The ground-state spin of Ni₅Cr₄ as an elongated square pyramid

Sites 1, 2, 3, 4 are Cr³⁺ (s = 3/2); sites 5…9 are Ni²⁺ (s = 1). H = Σ J Sᵢ·Sⱼ over 16 bonds (model values, cm⁻¹):
J = 12 on 1–2, 1–4, 2–3, 3–4, 5–6, 5–8, 6–7, 7–8
J = −4 on 1–5, 1–9, 2–6, 2–9, 3–7, 3–9, 4–8, 4–9
Without diagonalizing, which total spin from 0 to 11 has the least energy E(S)? M is the total Sᶻ.

Bounds are rounded outwards (lower ones down, upper ones up). Differences and the percentage come from the printed bounds.

Lieb–Mattis fails on the loop 1–2–9–1, with its 1 antiferromagnetic bond. A best collinear state turns 2, 4, 6, 8 down and frustrates 2–9, 4–9, for an energy −204 + 2×12 = −180 and |M| = 1.

S(A) sums the spins on the sites A, and a ⊗ b → c gives the sizes of two spins and of their sum. In a coupled state Sᵢ acts as gᵢS(A) (projection theorem), with g = 1 at first. Joining A to B adds the energy K times the product S(A)·S(B), where K = Σ J gᵢgⱼ over the bonds between them:
  Align S(1,3) to 3: g = 1/2.
  Align S(2,4) to 3: g = 1/2.
  Align S(5,7) to 2: g = 1/2.
  Align S(6,8) to 2: g = 1/2.
  S(1,3) with S(2,4), 3 ⊗ 3 → 0: product (0 − 12 − 12)/2 = −12, K = 4×12×(1/2)×(1/2) = 12, energy −144.
  S(5,7) with S(6,8), 2 ⊗ 2 → 0: product (0 − 6 − 6)/2 = −6, K = 4×12×(1/2)×(1/2) = 12, energy −72.
So min E ≤ −144 − 72 = −216, with S = 1 carried by S₉. A matrix-product state certifies E(1) ≤ −227.36. Any sector with a lower bound above that is out.

Split H − 24M into solvable pieces, whose minima add up to a lower bound. M′ is a piece's own M:
  −4 S₁·S₅ is least at 3/2 ⊗ 1 → 5/2: 4×(−1.5) = −6; likewise S₂·S₆, S₃·S₇ and S₄·S₈
  −4 S₁·S₉ is least at 3/2 ⊗ 1 → 5/2: 4×(−1.5) = −6; likewise S₂·S₉, S₃·S₉ and S₄·S₉
  12 S(1,3)·S(2,4) − 24M′ is least at 3 ⊗ 3 → 1: 12×(−11) − 24×1 = −156
  12 S(5,7)·S(6,8) − 24M′ is least at 2 ⊗ 2 → 1: 12×(−5) − 24×1 = −84
The pieces' fields total 24 on 1…8; 0 on 9. The field missing on single spins costs at most 24×1 = 24. The sum is −4×6 − 4×6 − 156 − 84 − 24 = −312, so at M = S, E(S) ≥ −312 + 24S. That reaches −227.36 at S ≈ 3.53, and excludes S ≥ 4.

A moment bound minimizes ⟨H⟩ requiring only ⟨O†O⟩ ≥ 0 for spin polynomials O of a given degree (at degree 3, scalars and vectors on connected sites), and that S² acts as S(S+1) in the moments used. Optimality adds two facts about a sector's lowest state: ⟨[H, Sᵢ·Sⱼ×Sₖ]⟩ = 0, and ⟨[O, [H, O]]⟩ ≥ 0 for O = Σ c Sᵢ·Sⱼ. Certified bounds on E(S) (costs are for S = 1), with a dash where one wasn't run:
S | multiplets | degree 1 (9 moments, <0.1 s) ≥ | degree 2 (125, 0.1 s) ≥ | + optimality (125, 0.2 s) ≥ | + degree 3 (730, 1 s) ≥ | trial ≤
0 | 451 | −310.28 | −218.02 | −217.95 | −216.85 | −216.70
1 | 1220 | −320.39 | −228.25 | −228.13 | −227.44 | −227.36
2 | 1650 | −320.16 | −223.78 | −223.70 | −222.58 | −222.17
3 | 1681 | −313.67 | −212.68 | – | – | –
The spins not listed are already excluded.

Degree 1 removes none; degree 2 removes S = 0, 2 and 3. E(1) is enclosed to 0.08 cm⁻¹ (0.035% of 227.36). So the ground state has S = 1, as the collinear state suggests. The lowest level of another spin lies between −222.58 + 227.36 = 4.78 and −222.17 + 227.44 = 5.27 cm⁻¹ higher.

Uncertified mean ⟨Sᶻᵢ⟩ at M = S = 1 in the last relaxation (trial state in brackets): 0.01 (0.01) on {1,2,3,4}, −0.01 (−0.01) on {5,6,7,8}, 1.00 (1.00) on {9}.